The Ising ferromagnet in a field on a three-dimensional net with coordination 7, from its Lee–Yang zeros

The infinite net has sites A and B in each cell (r₁,r₂,r₃). The bonds are A–A(0,0,1), A–B, A–B(1,0,0), A–B(0,−1,0), A–B(0,0,−1), A–B(1,0,−1), B–B(0,0,1) and their translates, where a bare letter means cell 0. Relative to all spins up, each bond of unlike spins has weight u = e^(−2βJ) = 4/5, and each down spin z = e^(−2βh) = 1/4. Bound p = lim (ln Z)/N per site.

Bounds are rounded outwards (lower ones down, upper ones up), and the table's gaps come from the printed numbers.

By Lee and Yang all zeros lie at z = e^(iθ), so p is the mean of g(x) = ½ ln(9/16 + (1/4)x) over x = 2 − 2cos θ in [0, 4], and g's derivatives alternate in sign. The cluster expansion p = Σ bₖzᵏ gives cₖ = ⟨cos kθ⟩ = −k bₖ, and then ⟨x⟩ = 2 − 2c₁, ⟨x²⟩ = 6 − 8c₁ + 2c₂, and so on.

A cell has two sites of coordination 7, seven bonds, four triangles and seven four-rings. Expanding the density of down spins on Weitz's tree of self-avoiding walks gives:
b₁ = u⁷, so c₁ ≈ −0.2097
b₂ = (7/2)u¹² − 4u¹⁴, so c₂ ≈ −0.1292
b₃ = 2u¹⁵ + 15u¹⁷ − 43u¹⁹ + (79/3)u²¹, so c₃ ≈ −0.09398
b₄ = 3u¹⁸ + (37/2)u²⁰ + 45u²² − (1447/4)u²⁴ + 510u²⁶ − 215u²⁸, so c₄ ≈ −0.06628
b₅ = 6u²¹ + 35u²³ + 96u²⁵ − 104u²⁷ − 2455u²⁹ + 6595u³¹ − 6155u³³ + (9911/5)u³⁵, so c₅ ≈ −0.04245
b₆ = 14u²⁴ + 79u²⁶ + (455/2)u²⁸ + 39u³⁰ − 3097u³² − 11677u³⁴ + (201203/3)u³⁶ − 108687u³⁸ + 75797u⁴⁰ − (59290/3)u⁴², so c₆ ≈ −0.02239

For k = 0, 1, …, the moments mₖ = ⟨xᵏ⟩ begin 1, 189018/78125, then about 7.41934, 24.9291, 87.6244, 316.291. The means of (4 − x)xᵏ begin 123482/78125, then about 2.25839, 4.74825, 12.0920, 34.2061. These means, and the rules and series below, use the unrounded cₖ.

A Gauss, Radau or Lobatto rule replaces the spectrum by a few weighted nodes with the same moments up to order K, fixing none, one or both ends of x's range as nodes. The others are the roots of a polynomial that is orthogonal under the weight which vanishes at those ends. The rule integrates a Hermite interpolant of g, whose remainder has one sign, so rules with a node at 0 give lower bounds and the others upper bounds.
K = 1: Lobatto gives 0.3951 g(0) + 0.6049 g(4) ≈ −0.114 + 0.135, so p ≥ 0.021.
   Gauss gives g(2.419), so p ≤ 0.078.
K = 2: Radau gives 0.2110 g(0) + 0.78897 g(3.0666) ≈ −0.0607 + 0.1122, so p ≥ 0.0515.
   Radau gives 0.6147 g(1.429) + 0.3853 g(4) ≈ −0.0257 + 0.0860, so p ≤ 0.0603.
K = 3: Lobatto gives 0.1266 g(0) + 0.56608 g(2.1025) + 0.3073 g(4) ≈ −0.03642 + 0.02390 + 0.06857, so p ≥ 0.0560.
   Gauss, from the roots of x² − 4.4572x + 3.3644, gives 0.4246 g(0.9628) + 0.5754 g(3.494) ≈ −0.0465 + 0.1041, so p ≤ 0.0576.
K = 4: Radau, from the roots of x² − 5.13392x + 5.43977, gives 0.08051 g(0) + 0.432166 g(1.49481) + 0.487324 g(3.63911) ≈ −0.023161 − 0.014245 + 0.094251, so p ≥ 0.05684.
   Radau, from the roots of x² − 3.488632x + 1.980570, gives 0.314098 g(0.713749) + 0.44760 g(2.7749) + 0.2383 g(4) ≈ −0.047089 + 0.051051 + 0.053175, so p ≤ 0.05714.

Gaps are relative to the last row's midpoint, p ≈ 0.0570.
K | p ≥ | p ≤ | gap/p
5 | 0.056992 | 0.057051 | 0.10%
6 | 0.057022 | 0.057034 | 0.021%
7 | 0.0570279 | 0.0570304 | 0.0044%
These rules and 7 exact moments took 1 s. The cluster expansion begins with about 0.05243 + 0.004037 + 0.0004895 + 6.472×10⁻⁵ ≈ 0.05702. Over a range of z, K = 7 gives:
z | p ≥ | p ≤
1/10 | 0.021650 | 0.021651
1/4 | 0.057027 | 0.057031
1/2 | 0.12595 | 0.12641
3/4 | 0.2080 | 0.2158
9/10 | 0.254 | 0.282

The magnetization is M = ⟨(15/16)/(9/16 + (1/4)x)⟩. That function's derivatives have the opposite signs, so the K = 7 rules swap sides and give 0.875431 ≤ M ≤ 0.875469. Using only |cₖ| ≤ 1 beyond order 7 would leave a gap of 4.9×10⁻⁶ in p, 2.0 times the one in the row K = 7.